8 bosons with linear forces in 3D

In the 3D continuum (ħ = 1), 8 bosons have H = Σ pᵢ²/2 + Σ rᵢⱼ, with 28 pairs. Bound the lowest energy E at zero total momentum.

Final and intermediate bounds are rounded outwards (lower ones down, upper ones up), with their coefficients rounded in the safe direction. Gaps come from the printed numbers.

1. Hall and Post's identity. At zero total momentum Σ pᵢ² = Σ (pᵢ − pⱼ)²/8, so H is 1/4 of a sum over pairs of h = −∇² + 4r.

2. A Coulomb envelope. Positive powers of r are convex in 1/r, so they lie above their tangents, and −∇² − g/r ≥ −g²/(2ℓ + 2)² at angular momentum ℓ.
Touching at r = 0.8, h ≥ −∇² + 6.4 − 2.56/r ≥ 6.4 − 2.56²/4 ≥ 4.761.
So E ≥ 7·4.761 ≥ 33.32.

3. Local energies. If φu > 0 and Q = r(h − ε)(φu)/φ ≥ 0, then h ≥ ε at that angular momentum, by Barta's inequality. The polynomial u is the series solution of Q = 0, cut off and rounded down.
ε = 5.3, φ = exp(−2r): Q = −ru″ − (2 − 4r)u′ + (4 − 9.3r + 4r²)u.
Then u = 1 + 2r gives Q ≥ 6.7r − 14.6r² + 8r³ ≥ 0, as 14.6² ≤ 4·6.7·8.
ε = 5.5, φ = exp(−2.5r): Q = −ru″ − (2 − 5r)u′ + (5 − 11.75r + 4r²)u.
Then u = 1 + 2.5r + 2.2r² gives Q ≥ 0.05r + 7.62r² − 15.9r³ + 8.8r⁴ ≥ 0, as 15.9² ≤ 4·7.62·8.8.
ε = 5.72, φ = exp(−3r): Q = −ru″ − (2 − 6r)u′ + (6 − 14.72r + 4r²)u.
Then u = 1 + 3r + 3.54r² + 1.96r³ gives Q ≥ 0.04r + 0.04r² + 6.931r³ − 14.70r⁴ + 7.84r⁵ ≥ 0, as 14.70² ≤ 4·6.931·7.84.
ε = 5.79, φ = exp(−3.5r): Q = −ru″ − (2 − 7r)u′ + (7 − 18.04r + 4r²)u.
Then u = 1 + 3.5r + 5.16r² + 4.10r³ + 1.78r⁴ gives Q ≥ 0.02r² + 0.1136r³ + 8.976r⁴ − 15.72r⁵ + 7.12r⁶ ≥ 0, as 15.72² ≤ 4·8.976·7.12.
The first polynomial gives E ≥ 7·5.3 = 37.1, and the last E ≥ 7·5.79 = 40.53.

4. A trial state. With all 8 in exp(−r²/2), the relative motion has the oscillator energy 21/2, half of it kinetic, and Σ⟨rᵢⱼ⟩ = 28·2√(2/π) ≤ 44.682.

5. The upper bound. Stretching that state by t gives ⟨H⟩ ≤ 21/(4t²) + 44.682t. At t = 0.62, E ≤ 41.37.

Result: 40.53 ≤ E ≤ 41.37. Relative to the trial state's kinetic energy, (21/4)/0.62² ≈ 13.7, the gaps are 58.8% (Coulomb envelope), 31.2% (first polynomial) and 6.1% (last polynomial). The pair's numerical solution, which guided each ε, would give 41.24 (uncertified).